Limits on short-range order in an alloy on the breathing pyrochlore lattice

The infinite breathing pyrochlore lattice has sites (0,0,0), (2,2,0), (2,0,2), (0,2,2), repeated with periods (5,5,0), (5,0,5) and (0,5,5), with metric R² = x² + y² + z². A fraction θ of the sites hold solute atoms (n = 1), and the rest host atoms (n = 0). Each symmetry class of pairs has a mean P = ⟨nᵢnⱼ⟩ and a Warren–Cowley parameter α = (P − θ²)/(θ − θ²).

class | R² | example | pairs per site
1 | 8 | (0,0,0) to (2,2,0) | 3/2
2 | 18 | (−3,−3,0) to (0,0,0) | 3/2
3 | 38 | (0,0,0) to (5,−3,2) | 6

Bound α₃ from both sides, over all arrangements with (θ, α₁, α₂) = (1/3, 0.15, 0.8), (2/5, 0.25, 0.6), (1/2, −0.25, −0.1), (1/5, −0.25, 0.2) or (2/5, 0.1, 0.5).

An inequality that holds in every state of a small cluster can be averaged over all the cluster's symmetry images. That makes it a linear constraint on the moments (θ, P₁, P₂, P₃) in any configuration, periodic or not. Below, a, b, c, … are the values on a cluster's sites, in order, and brackets give the classes of their pairs. Coexisting domains of periodic structures attain any weighted mean of their moments.

For (1/3, 0.15, 0.8), P = (1 + 2α)/9.
On the regular tetrahedron a (0,0,0), b (2,2,0), c (2,0,2), d (0,2,2) [all pairs in class 1], the integer N = a+b+c+d has ⟨N⟩ = 4θ and ⟨N²⟩ = 4θ + 12P₁, so (N−1)(N−2) ≥ 0 gives L₁ = 1 − 4θ + 6P₁ ≥ 0.
P₁ = (4θ + L₁ − 1)/6 ≥ 1/18, so α₁ ≥ −1/4. Let I be solute atoms only where x − z ≡ 3 mod 5 (4-site cell, space group R3m), with moments (1/4, 0, 0, 0). Let II be solute atoms only where x ≡ 0 mod 5 (4-site cell, space group Imm2), with moments (1/2, 1/6, 1/6, 1/6). The mixture (2/3) I + (1/3) II attains it.
On (0,0,0), (2,2,0) [in class 1], L₂ = ⟨b(1−a)⟩ = θ − P₁ ≥ 0.
P₁ = θ − L₂ ≤ 1/3, so α₁ ≤ 1. Let III be the pure host, with moments (0, 0, 0, 0). Let IV be the pure solute, with moments (1, 1, 1, 1). The mixture (2/3) III + (1/3) IV attains it.

Now fix α₁ = 0.15, so that P₁ = 13/90.
On the regular tetrahedron a (0,−3,−3), b (−3,0,−3), c (−3,−3,0), d (0,0,0) [all pairs in class 2], N = a+b+c+d has ⟨N⟩ = 4θ and ⟨N²⟩ = 4θ + 12P₂, so (N−1)(N−2) ≥ 0 gives L₃ = 1 − 4θ + 6P₂ ≥ 0.
P₂ = (4θ + L₃ − 1)/6 ≥ 1/18, so α₂ ≥ −1/4. Let V be solute atoms only where y ≡ 0 mod 2 (8-site cell, space group P-4m2), with moments (1/2, 1/2, 1/6, 1/6). The mixture (2/3) I + (1/15) II + (4/15) V attains it.
On (−3,−3,0), (0,0,0) [in class 2], L₄ = ⟨a(1−b)⟩ = θ − P₂ ≥ 0.
P₂ = θ − L₄ ≤ 1/3, so α₂ ≤ 1. Let VI be solute atoms only at (0,−3,−3), (−3,0,−3), (−3,−3,0), (0,0,0), with periods (10,0,0), (0,10,0), (0,0,10) (16-site cell, space group P-43m), with moments (1/4, 0, 1/4, 0). The mixture (1/10) III + (34/45) VI + (13/90) IV attains it.

Now fix α₂ = 0.8, so that P₁ = 13/90 and P₂ = 13/45.
On (−3,−3,0), (0,0,0), (2,0,2) [bc in class 1; ab in 2; ac in 3], (a−b+c)(a−b+c−1) ≥ 0 gives L₅ = θ − P₁ − P₂ + P₃ ≥ 0.
P₃ = P₁ + P₂ + L₅ − θ ≥ 1/10, so α₃ ≥ −1/20. The mixture (1/30) III + (34/45) VI + (2/15) V + (7/90) IV attains it.
On the sites of L₅, (b+c−a)(b+c−a−1) ≥ 0 gives L₆ = θ + P₁ − P₂ − P₃ ≥ 0.
P₃ = θ + P₁ − P₂ − L₆ ≤ 17/90, so α₃ ≤ 7/20. Let VII be solute atoms only at (−3,0,−3), (2,5,−3), (−3,−3,0), (0,0,0), (−8,2,0), (−5,5,0), (−8,0,2), (0,2,2), (−3,5,2), (5,7,2), (−5,0,5), (−3,2,5), (0,5,5), (2,7,5), (5,2,7), (2,5,7), with periods (10,10,0), (10,0,10), (0,10,10) (32-site cell, space group Cm), with moments (1/2, 3/16, 7/16, 1/4). Let VIII be host atoms only at (0,2,−8), (0,−3,−3), (−3,0,−3), (2,5,−3), (2,−8,0), (−3,−3,0), (0,0,0), (−8,2,0), (0,10,0), (0,2,2), (−3,5,2), (0,5,5), with periods (5,5,10), (−5,10,5), (10,10,−10) (36-site cell, space group P31m), with moments (2/3, 7/18, 5/9, 17/36). The mixture (17/45) III + (112/225) VII + (3/25) VIII + (1/225) IV only reaches 67/200. These bounds on α₃ span 27% of a lone pair's range, −1/2 to 1.

For (2/5, 0.25, 0.6), P = (4 + 6α)/25, so P₁ = 11/50 and P₂ = 38/125.
P₃ = P₁ + P₂ + L₅ − θ ≥ 31/250, so α₃ ≥ −3/20. Let IX be solute atoms only where y ≡ 0, 7 mod 10 (8-site cell, space group P-4m2), with moments (1/2, 1/6, 1/2, 1/6). The mixture (62/125) VI + (21/125) IX + (36/125) V + (6/125) IV attains it.
On a (2,−3,−5), b (0,−3,−3), c (7,−3,0), d (0,0,0), e (2,2,0), f (5,−3,2), g (2,0,2) [ab, cf, de, dg, eg in 1; bd, fg in 2; ad, be, bg, cg, df, ef in 3; ac, ae, bf, ce in a further class 4, with R² = 50; af, ag, bc, cd in a further class 5, with R² = 58], N = a+b+c−d−e+f−g has ⟨N⟩ = θ and ⟨N²⟩ = 7θ + 10P₁ − 4P₂ − 12P₃, so N(N−1) ≥ 0 gives L₇ = 3θ + 5P₁ − 2P₂ − 6P₃ ≥ 0.
P₃ = (3θ + 5P₁ − 2P₂ − L₇)/6 ≤ 141/500, so α₃ ≤ 61/120. Let X be solute atoms only at (2,5,−3), (0,0,0), (5,−3,2), (−3,2,5), with periods (10,0,0), (0,10,0), (0,0,10) (16-site cell, space group P2₁3), with moments (1/4, 0, 0, 1/8). Let XI be solute atoms only at (−3,0,−3), (5,2,−3), (−3,−3,0), (0,0,0), (−8,2,0), (5,5,0), (5,−3,2), (−8,0,2), (0,2,2), (−3,5,2), (5,0,5), (−3,2,5), with periods (10,5,−5), (10,−5,5), (5,10,5) (24-site cell, space group Cm), with moments (1/2, 1/6, 1/3, 5/18). The mixture (39/125) III + (6/125) X + (63/125) XI + (17/125) IV attains it. These bounds on α₃ span 40% of a lone pair's range, −2/3 to 1.

For (1/2, −0.25, −0.1), P = (1 + α)/4, so P₁ = 3/16 and P₂ = 9/40.
On (−5,2,−3), (0,0,0), (−3,5,2) [all pairs in class 3], (a+b+c−1)(a+b+c−2) ≥ 0 gives L₈ = 1 − 3θ + 3P₃ ≥ 0.
P₃ = (3θ + L₈ − 1)/3 ≥ 1/6, so α₃ ≥ −1/3. The mixture (61/80) II + (7/40) IX + (1/16) V attains it.
P₃ = (3θ + 5P₁ − 2P₂ − L₇)/6 ≤ 53/160, so α₃ ≤ 13/40. Let XII be solute atoms only where 2x + y ≡ 0, 6, 7, 9 mod 10 (8-site cell, space group C222₁), with moments (1/2, 1/6, 1/6, 1/3). The mixture (1/12) X + (13/20) XII + (9/40) XI + (1/24) IV attains it. These bounds on α₃ span 33% of a lone pair's range, −1 to 1.

For (1/5, −0.25, 0.2), P = (1 + 4α)/25, so P₁ = 0 and P₂ = 9/125.
Trivially P₃ ≥ 0, so α₃ ≥ −1/4. The mixture (1/5) III + (64/125) I + (36/125) VI attains it.
On the tetrahedron a (−3,−3,0), b (0,0,0), c (2,0,2), d (0,2,2) [bc, bd, cd in 1; ab in 2; ac, ad in 3], N = b+c+d−a has ⟨N⟩ = 2θ and ⟨N²⟩ = 4θ + 6P₁ − 2P₂ − 4P₃, so N(N−1) ≥ 0 gives L₉ = θ + 3P₁ − P₂ − 2P₃ ≥ 0.
P₃ = (θ + 3P₁ − P₂ − L₉)/2 ≤ 8/125, so α₃ ≤ 3/20. The mixture (1/5) III + (64/125) X + (36/125) VI attains it. These bounds on α₃ span 32% of a lone pair's range, −1/4 to 1.

For (2/5, 0.1, 0.5), P = (4 + 6α)/25, so P₁ = 23/125 and P₂ = 7/25.
On a cluster of 18 sites, optimized weights (not listed), checked on all 2¹⁸ states, give L₁₀ = 11 − 10θ − 27P₁ − 30P₂ + 81P₃ ≥ 0.
P₃ = (10θ + 27P₁ + 30P₂ + L₁₀ − 11)/81 ≥ 796/10125, so α₃ ≥ −412/1215. Let XIII be solute atoms only where z ≡ 0, 7 mod 15 (12-site cell, space group I-4m2), with moments (1/3, 1/9, 1/9, 0). Let XIV be solute atoms only at (0,2,−8), (0,5,−5), (0,0,0), (2,2,0), (2,0,2), (0,2,2), (2,5,7), (2,2,10), with periods (10,0,0), (0,10,0), (5,0,15) (24-site cell, space group P2), with moments (1/3, 1/6, 1/6, 1/36). The mixture (3/125) XIII + (72/125) XIV + (43/125) IX + (7/125) V only reaches −29/90.
P₃ = (3θ + 5P₁ − 2P₂ − L₇)/6 ≤ 13/50, so α₃ ≤ 5/12. The mixture (6/25) III + (12/125) X + (72/125) XI + (11/125) IV attains it. These bounds on α₃ span 45% of a lone pair's range, −2/3 to 1.

The searches whose results were kept took 2 s.